The number of promoted electrons in CaP from density matrices under an energy cap

CaP has a bond of 2.52 Å, with z pointing from Ca to P. Ĥ is the Coulomb Hamiltonian of 7 electrons (28 more are frozen) in 8 orbitals: 9σ² 10σ² 4π³ of Hartree–Fock (ROHF) in cc-pVTZ, and the 4 virtual combinations closest to the ANO-RCC-MB space. Its rounded integrals define a finite-basis problem, not the continuum one. Energies are in mEh, with totals counted from E(ROHF) = −1017.443 Eh. The spin-averaged Fock levels are 9σ −623 (85% on P), 10σ −234 (72% on P), 4π −223/−91, 11σ −12 (80% on Ca), 5π 75/80 and 12σ 178 (78% on Ca). Percentages are uncertified weights of orbitals on atoms and, below, of vectors in excitations i → a of the ROHF determinant (only the largest are listed).

ψ is the lowest of 588 ²B₂ states (in C₂v), and A is the number of promoted electrons, the total occupation of the orbitals that ROHF leaves empty. Operators are projected on these states. Enclose ⟨A⟩ in ψ by semidefinite programs over the 352 elements of the spin-averaged one- and two-electron density matrices, given the electron number N, the spin S and an upper bound U on the energy. Only the mean of S² is imposed, which is weaker than working in the state of largest S_z. Bounds are rounded outwards. Widths are taken from the printed bounds; other table entries, intermediate steps and diagnostics use unrounded values.

The one-electron matrix of A has the rounded eigenvalues 0 (×4), 1 (×4). Filling the unrounded ones from either end with 4 up spins and 3 down spins gives A₋ = 0 ≤ A ≤ A₊ = 7. Every state has ⟨O†O⟩ ≥ 0 for O ~ aa (D), a†a† (Q) and a†a (G), and ⟨O†O + OO†⟩ ≥ 0 for aaa (T1) and a†aa (T2). For O ~ a†a that keep its spin and spatial symmetry, the eigenstate ψ also obeys 8 Brillouin equations ⟨[Ĥ, O]⟩ = 0 (B) and, being the lowest, stability, ⟨[O†, [Ĥ, O]]⟩ ≥ 0 (St). So ⟨A⟩ lies between the extremes of A over all density matrices that pass these tests and have ⟨Ĥ⟩ ≤ U; no gap is needed. With U = −41.25, from full CI, verified dual solutions give these intervals, whose widths are in units of 0.320, the distance from ROHF's 0 to the uncertified true 0.320:
conditions | largest block | seconds | energy ≥ | ⟨A⟩ | width
D and occupations ≤ 2 | 16 | 0.14 | −957 | [A₋, 4.72] | 15
DQ | 16 | 0.20 | −204 | [0.01, 3.67] | 11
DQG | 24 | 0.41 | −49.2 | [0.12, 0.83] | 2.2
DQG + B | 24 | 0.40 | −49.2 | [0.12, 0.83] | 2.2
DQG + T1 + T2 | 160 | 7.2 | −44.2 | [0.19, 0.59] | 1.2
DQG + T1 + T2 + B | 160 | 7.4 | −44.2 | [0.19, 0.59] | 1.2

B removes under 3% of the DQG width. It cannot raise the energy bound, since the relaxed set is closed under orbital rotations. T1 and T2 take the distance from that bound to U from 7.95 to 2.95, for which a square-root law predicts a width of 0.71×√(2.95/7.95) ≈ 0.43; it is 0.4. Keeping occupations between 0 and 2, DQG + B gives [0.07, 1.30] without D, [0.01, 1.52] without Q and [0.02, 3.65] without G.

On states of this N and S, with the squares O†O sorted by O's spin, the DQG certificates read, with rounded multipliers, A − 0.12 ⪰ 0.0110(U − Ĥ) + squares, whose mean in ψ includes 44% from singlet G, 21% from triplet D and 20% from triplet G; and 0.83 − A ⪰ 0.0401(U − Ĥ) + squares, whose mean in ψ includes 44% from singlet G, 23% from singlet Q and 17% from triplet G. DQG's extreme one-electron density matrices (uncertified) differ most in:
element | of A | at the minimum | in ψ | at the maximum
11σ | 1 | 0.075 | 0.256 | 0.730
4π (one orbital) | 0 | 1.892 | 1.965 | 1.337
10σ | 0 | 1.906 | 1.728 | 1.712
10σ–11σ | 0 | 0.087 | 0.149 | −0.045
The minimum has |⟨[Ĥ, O]⟩| = 16 for the rotation of 10σ into 11σ, and a violated doublet T2 condition, led by a†(4π) a(10σ) a(11σ). The maximum has |⟨[Ĥ, O]⟩| = 4.6 for the rotation of 10σ into 12σ, and a violated doublet T2 condition, led by a†(10σ) a(11σ) a(10σ).

Looser caps give these intervals, beside the extremes over genuine states under the same cap:
cap U | all ²B₂ states (uncertified) | DQG | DQG + B | DQG + B + St
none | – | [A₋, A₊] | [A₋, 6.31] | [A₋, 4.46]
0 (ROHF) | [0.00, 1.19] | [A₋, 1.54] | [A₋, 1.49] | [A₋, 1.49]
−38.1 (CISD) | [0.16, 0.53] | [0.09, 0.95] | [0.09, 0.95] | [0.09, 0.95]
−41.25 (full CI) | [0.309, 0.330] | [0.12, 0.83] | [0.12, 0.83] | [0.12, 0.83]

With no cap, B and St leave 64% of DQG's interval, and B alone 90%.